Bounds on the charge dispersion of a superconducting island with Josephson energy −20 cos φ + 0.2 cos 3φ

A superconducting island has H = 4(n − g)² + V in units of its charging energy e²/2C, with V = −20 cos φ + 0.2 cos 3φ. The phase φ has period 2π, and n = −i d/dφ counts Cooper pairs, with no cut-off. The offset charge is g. V has a local minimum of −19.8 at φ = 0; a local maximum of 19.8 at φ = π. Bound the charge dispersion, Δ, which is the ground energy at g = ½ minus that at g = 0.

Bounds, including derived ones, are rounded outwards (lower ones down, upper ones up). Percentages and the relative width of Δ's interval come from the printed numbers.

Gauging g away makes ψ periodic at g = 0 and antiperiodic at g = ½. Let E₀ be the lowest periodic level, and E₊ and E₋ the lowest even and odd antiperiodic ones, so that Δ = min(E₊, E₋) − E₀. In z = cos φ, V = 0.8z³ − 20.6z. Each of these states has the sign of a known function G, so μₜ = ∫zᵗ Gψ dφ are moments of a positive measure (Handy and Bessis). Write (H − E)Gh = GR, with primes for d/dz. Then ∫GRψ = 0 for h = zᵗ is their recursion, and their Hankel minors are nonnegative.
For E₀, with G = 1 and μ₀ = 1:
  R = (4z² − 4)h″ + 4zh′ + (0.8z³ − 20.6z − E)h
  0.8μₜ₊₃ − 20.6μₜ₊₁ + [4t² − E]μₜ − 4t(t − 1)μₜ₋₂ = 0
  μ₃ = 1.25E + 25.75μ₁
  μ₄ = −5μ₁ + 1.25Eμ₁ + 25.75μ₂
  μ₅ = (160 + 515E + 10609μ₁ − 320μ₂ + 20Eμ₂)/16
  μ₂μ₄ − μ₃² = (−25E² − 1030Eμ₁ − 10609μ₁² − 80μ₁μ₂ + 20Eμ₁μ₂ + 412μ₂²)/16 ≥ 0
For E₊, with G = cos(φ/2) and μ₀ = 1:
  R = (4z² − 4)h″ + (8z − 4)h′ + (0.8z³ − 20.6z + 1 − E)h
  0.8μₜ₊₃ − 20.6μₜ₊₁ + [(2t + 1)² − E]μₜ − 4tμₜ₋₁ − 4t(t − 1)μₜ₋₂ = 0
  μ₃ = −1.25 + 1.25E + 25.75μ₁
  μ₄ = 5 − 11.25μ₁ + 1.25Eμ₁ + 25.75μ₂
  μ₅ = (−355 + 515E + 10769μ₁ − 500μ₂ + 20Eμ₂)/16
  μ₂μ₄ − μ₃² = (−25 + 50E − 25E² + 1030μ₁ − 1030Eμ₁ + 80μ₂ − 10609μ₁² − 180μ₁μ₂ + 20Eμ₁μ₂ + 412μ₂²)/16 ≥ 0
For E₋, with G = sin(φ/2) and μ₀ = 1:
  R = (4z² − 4)h″ + (8z + 4)h′ + (0.8z³ − 20.6z + 1 − E)h
  0.8μₜ₊₃ − 20.6μₜ₊₁ + [(2t + 1)² − E]μₜ + 4tμₜ₋₁ − 4t(t − 1)μₜ₋₂ = 0
  μ₃ = −1.25 + 1.25E + 25.75μ₁
  μ₄ = −5 − 11.25μ₁ + 1.25Eμ₁ + 25.75μ₂
  μ₅ = (−355 + 515E + 10449μ₁ − 500μ₂ + 20Eμ₂)/16
  μ₂μ₄ − μ₃² = (−25 + 50E − 25E² + 1030μ₁ − 1030Eμ₁ − 80μ₂ − 10609μ₁² − 180μ₁μ₂ + 20Eμ₁μ₂ + 412μ₂²)/16 ≥ 0

An h with R > 0 contradicts this, and so excludes E. For G = 1 and E = −13.889,
  h = z⁷ − 200z⁵ − 2000z⁴ − 8800z³ − 21000z² − 25720z − 12070
  h′ = 7z⁶ − 1000z⁴ − 8000z³ − 26400z² − 42000z − 25720
  h″ = 42z⁵ − 4000z³ − 24000z² − 52800z − 42000
  R = 0.8z¹⁰ − 180.6z⁸ − 1390.111z⁷ − 2920z⁶ + 1454.2z⁵ + 4926z⁴ − 79.2z³ − 1837z² − 263.08z + 359.77
R is positive for −1 < z < 1, with minimum 55 at z ≈ 0.493. Here h < 0, so the local energy E + R/h is below E, and E₀ < −13.889.
For G = cos(φ/2) and E = −13.898,
  h = −z⁷ + 100z⁵ + 3000z⁴ + 17700z³ + 53100z² + 82700z + 50725
  h′ = −7z⁶ + 500z⁴ + 12000z³ + 53100z² + 106200z + 82700
  h″ = −42z⁵ + 2000z³ + 36000z² + 106200z + 106200
  R = −0.8z¹⁰ + 100.6z⁸ + 2161.102z⁷ + 12128z⁶ − 5662.2z⁵ − 15766z⁴ + 4014.6z³ + 5463.8z² − 870.4z + 101.05
R is positive for −1 < z < 1, with minimum 68 at z ≈ 0.0759. As h > 0 too, the local energy E + R/h exceeds E, and E₊ > −13.898 (Barta).
The table has the best bounds found as more moments are used, each with an exactly checked h. Diagonalization guides the search for E.

moments up to | E₀ | E₊ | E₋ | Δ | seconds
z⁴ | [−18.0, 0.1] | [−17.1, −9.1] | [−13.2, 11.3] | ≤ 8.9 | 0.06
z⁶ | [−14.10, −13.72] | [−13.97, −13.849] | [−3.1, −2.07] | ≤ 0.251 | 0.06
z⁸ | [−13.8952, −13.8921] | [−13.8940, −13.8923] | [−2.4869, −2.4793] | ≤ 0.0029 | 0.08
z¹⁰ | [−13.893712, −13.893670] | [−13.8932571, −13.8932505] | [−2.483870, −2.48376] | [0.0004129, 0.0004615] | 0.1
z¹² | [−13.89369127, −13.89369100] | [−13.893254383, −13.893254298] | [−2.48382447, −2.48382383] | [0.000436617, 0.000436972] | 0.1

The last interval for Δ has a width of 8.1×10⁻⁴ times its midpoint. At g = ½ the ground state is even about φ = 0 in this gauge, and the first excitation energy lies in [11.409429828, 11.409430553].

The same method gives Δ as the capacitance is scaled, with V and the unit of energy kept. The factors 2 and 3 were not tried, as diagonalization gives too small a Δ there. The semiclassical estimate is 2ω exp(−S)/√(eπ), where ω is a well's harmonic quantum and S the action under the barrier at ω/2 above the minimum.

factor | Δ | ω | S | estimate | against the nearer bound
0.5 | [0.0200856, 0.0200895] | 17.06 | 6.305 | 0.0213 | 6.0% above
1 | [0.000436617, 0.000436972] | 12.07 | 9.816 | 4.51×10⁻⁴ | 3.2% above